Gap at charge neutrality of a Dirac cone in a hexagonal superlattice with plane group p6mm

In the infinite plane, H = σ·p + U + mσz with p = −i∇ and

U = −0.1 C₂ + 0.1 C₃
m = 0.2 − 0.2 C₁
C₁ = cos x + cos y + cos(x − y)
C₂ = cos(2x − y) + cos(x − 2y) + cos(x + y)
C₃ = cos 2x + cos 2y + cos(2x − 2y)

The coordinates are the phases of the reciprocal basis vectors b₁ and b₂, the second anticlockwise of the first, and energies are in units of ħ|b₁| times the cone's velocity. Reciprocal vectors G = (h, j) have integer entries, and |G|² = h² + hj + j². Number the bands in order as …, −1, 1, …, continuing from the bare cones. Bound Δ = min E₁(k) − max E₋₁(k).

Bounds, including those on ‖W‖ and |k| below, are rounded outwards (lower ones down, upper ones up). Percentages and bounds on Δ come from the printed numbers.

Subdivision bounds the two entries of W = U + mσz: −0.41 ≤ 0.2 − 0.2 C₁ − 0.1 C₂ + 0.1 C₃ ≤ 0.81 and −0.96 ≤ −0.2 + 0.2 C₁ − 0.1 C₂ + 0.1 C₃ ≤ 0.41. So ‖W‖ ≤ 0.96.

H has no lowest level, so a truncated matrix A gives no bound by itself. In the window |E| < 0.54, and for |k| ≤ 0.578, an omitted wave keeps a margin d = |G| − 0.578 − 0.96 − 0.54. If every d is positive, the omitted block of H − E has an inverse between ±1/d, even while W is being switched on. So by the Schur complement, with N states kept, bands −1 and 1 lie between levels N/2 and N/2 + 1 of A − R and the same levels of A + R, where R = Σ W|p⟩⟨p|W/d over the omitted states. A bound counts only if it falls inside the window. Where a coarse search puts the edges:

states | least d | E₋₁ at Γ, in A | certified | E₁ at Γ, in A | certified
14 | (√3 − 0.578) − 1.5 ≈ −0.35 | −0.1824 | no bound | 0.1819 | no bound
38 | (√7 − 0.578) − 1.5 ≈ 0.57 | −0.1784 | [−0.1797, −0.1771] | 0.1824 | [0.1814, 0.1833]
86 | (√13 − 0.578) − 1.5 ≈ 1.53 | −0.17830 | [−0.17835, −0.17825] | 0.18236 | [0.18231, 0.18241]

In A, E₋₁ is too low with 14 states, and E₁ is too low with 14 states. The lattice's symmetries, with the spin turned to match and time reversed for each reflection, leave 1/12 of the zone, a triangle with corners Γ = (0, 0), M = (1/2, 0) and K = (1/3, 1/3).

k | bare cones | E₋₁ | E₁
Γ | 0, 0 | [−0.179, −0.178] | [0.182, 0.183]
M | −0.50, 0.50 | [−0.422, −0.421] | [0.426, 0.428]
K | −0.58, 0.58 | [−0.457, −0.456] | [0.462, 0.463]

A is affine in k. On a triangle, the top Ritz value of A + R in the centre's states up to band −1 is convex, and so greatest at a corner. Six triangles give E₋₁ ≤ −0.169:

corners | top Ritz value there
Γ, (1/8, 0), (1/24, 1/24) | −0.169, −0.204, −0.188
(1/24, 1/24), (1/8, 0), (1/12, 1/12) | −0.187, −0.208, −0.219
(1/12, 1/12), (1/4, 0), (1/6, 1/6) | −0.215, −0.278, −0.309
(1/8, 0), (1/4, 0), (1/12, 1/12) | −0.208, −0.281, −0.214
(1/6, 1/6), M, K | −0.304, −0.399, −0.441
(1/4, 0), M, (1/6, 1/6) | −0.283, −0.412, −0.297

For E₁, add to A − R a large multiple of the projector on the centre's states up to band −1. By its rank, the least eigenvalue is still at most the level that bounds E₁. That is concave, and so least at a corner. Six triangles give E₁ ≥ 0.173:

corners | least eigenvalue there
Γ, (1/8, 0), (1/24, 1/24) | 0.173, 0.208, 0.192
(1/24, 1/24), (1/8, 0), (1/12, 1/12) | 0.191, 0.212, 0.223
(1/12, 1/12), (1/4, 0), (1/6, 1/6) | 0.219, 0.282, 0.313
(1/8, 0), (1/4, 0), (1/12, 1/12) | 0.213, 0.285, 0.219
(1/6, 1/6), M, K | 0.309, 0.404, 0.447
(1/4, 0), M, (1/6, 1/6) | 0.287, 0.418, 0.302

Conversely, E₋₁ ≥ −0.17835 at Γ and E₁ ≤ 0.18241 there too, so Δ ≤ 0.36076. The slack is the distance to that, as a share of its size. Now bisect the worst cell repeatedly, each half keeping its parent's bound if that is better.

triangles | max E₋₁ ≤ | min E₁ ≥ | Δ ≥ | slack | time
6 + 6 | −0.169 | 0.173 | 0.342 | 5.2% | 0.2 s
24 + 24 | −0.17825 | 0.18231 | 0.36056 | 0.055% | 0.8 s

So 0.36056 ≤ Δ ≤ 0.36076. Discarding the cells whose bounds rule them out puts the maximum within 0.0091 of Γ and the minimum within 0.0091 of Γ, up to symmetry.